Bounds on BeHe₂⁶⁺ (line, R = 1 bohr) carried over from other molecules

Two electrons move in the continuum around fixed nuclei: Be, He(1) and He(2) lie on a line in that order, with spacing R, where R = 1. In atomic units Ĥ = h₁ + h₂ + 1/r₁₂, with h = −∇²/2 − 4/r_Be − 2/r_He(1) − 2/r_He(2). Energies omit the nuclear repulsion, 4/1 + 8/1 + 8/2 = 16. The point group is C∞v, of whose rotations about the z axis only multiples of 45° are used to sort the states. How well do certified results for other charges and sizes bound the energy E of its lowest singlet and triplet, with no new integral?

Bounds are rounded outwards (lower ones down, upper ones up), with L/κ and its weighted sum rounded down. Percentages come from the printed numbers.

Let another molecule have the certified lower bound L, and fit on some of these centres when enlarged κ times. Scaling gives κT − ΣZ/r + 1/r₁₂ ≥ L/κ with its charges Z, where T is the kinetic energy. From a library of solved molecules of comparable charge and size, a linear program picks some, with weights w that use no more repulsion than Ĥ has (Σw ≤ 1), and leave a share t = 1 − Σwκ ≥ 0 of T. If charges totalling z are still missing, they and tT are bounded like a hydrogenic atom, which costs z²/t for singlets and 5z²/(8t) for triplets. Then E is at least Σ wL/κ less that cost. Each row names a molecule, its charges and the centres that it is put on, and κ is the first two centres' distance here over that in the molecule (rounded up if irrational).

singlets of diatomics | L | κ | Z at Be | Z at He(1) | Z at He(2) | L/κ | w
Li₂⁴⁺ (3, 3) on Be, He(1) | −13.512 | 1/1.25 = 0.8 | 3 | 3 | 0 | −16.890 | 2/3
C₂¹⁰⁺ (6, 6) on Be, He(2) | −44.857 | 2/1.25 = 1.6 | 6 | 0 | 6 | −28.036 | 1/12
C₂¹⁰⁺ (6, 6) on Be, He(2) | −43.354 | 2/1.5 = 4/3 | 6 | 0 | 6 | −32.516 | 0.25
weighted sum |  | 1 | 4 | 2 | 2 | −21.7254 | 1

No charge is missing, so E ≥ −21.7254.

singlets of up to three centres | L | κ | Z at Be | Z at He(1) | Z at He(2) | L/κ | w
BeLiH⁶⁺ (4, 1, 3) on Be, He(1), He(2) | −18.763 | 1/1 = 1 | 4 | 1 | 3 | −18.763 | 0.5
BeLiH⁶⁺ (4, 3, 1) on Be, He(1), He(2) | −21.359 | 1/1 = 1 | 4 | 3 | 1 | −21.359 | 0.5
weighted sum |  | 1 | 4 | 2 | 2 | −20.0610 | 1

No charge is missing, so E ≥ −20.0610. From above, the library's best singlet trial function for this shape, that of BeHeH⁵⁺ (4, 2, 1) on Be, He(1), He(2), with κ = 1, has T ≤ 13.215, 1/r₁₂ ≤ 2.106 and Σ1/r ≥ 7.152 at Be, 2.251 at He(1) and 1.057 at He(2), so E ≤ 13.215 + (2.106 − 4·7.152 − 2·2.251 − 2·1.057) ≤ −19.903.

triplets of diatomics | L | κ | Z at Be | Z at He(1) | Z at He(2) | L/κ | w
Li₂⁴⁺ (3, 3) on Be, He(1) | −12.860 | 1/1.25 = 0.8 | 3 | 3 | 0 | −16.075 | 2/3
C₂¹⁰⁺ (6, 6) on Be, He(2) | −44.837 | 2/1.25 = 1.6 | 6 | 0 | 6 | −28.024 | 1/12
C₂¹⁰⁺ (6, 6) on Be, He(2) | −43.352 | 2/1.5 = 4/3 | 6 | 0 | 6 | −32.514 | 0.25
weighted sum |  | 1 | 4 | 2 | 2 | −21.1805 | 1

No charge is missing, so E ≥ −21.1805.

triplets of up to three centres | L | κ | Z at Be | Z at He(1) | Z at He(2) | L/κ | w
He₃⁴⁺ (2, 2, 2) on Be, He(1), He(2) | −7.153 | 1/2 = 0.5 | 2 | 2 | 2 | −14.306 | 1/3
BHe₂⁷⁺ (5, 2, 2) on Be, He(1), He(2) | −24.680 | 1/0.8 = 1.25 | 5 | 2 | 2 | −19.744 | 2/3
weighted sum |  | 1 | 4 | 2 | 2 | −17.9314 | 1

No charge is missing, so E ≥ −17.9314. From above, the library's best triplet trial function for this shape, that of BHe₂⁷⁺ (5, 2, 2) on Be, He(1), He(2), with κ = 1.25, has T ≤ 16.946, 1/r₁₂ ≤ 1.041 and Σ1/r ≥ 6.168 at Be, 3.752 at He(1) and 2.158 at He(2), so E ≤ 16.946/1.25² + (1.041 − 4·6.168 − 2·3.752 − 2·2.158)/1.25 ≤ −17.515.

Solving this system directly shows the losses. In brackets is each bound's distance from the direct upper bound, relative to the ionization energy (the ion's ground energy, from a separate trial function, less this level's upper bound: −11.082 + 19.917 = 8.835 for ¹Σ⁺, −11.082 + 17.583 = 6.501 for ³Σ⁺):

spin | direct enclosure | direct, without electron repulsion | carried lower bounds | carried upper bound
singlet | [−19.9172453, −19.9172152] | −22.178 (26%) | −21.7254 (20%), −20.0610 (1.6%) | −19.903 (0.16%)
triplet | [−17.583789, −17.583643] | −18.460 (13%) | −21.1805 (55%), −17.9314 (5.3%) | −17.515 (1.1%)

The carried bounds alone put the triplet at least 1.9716 above the singlet.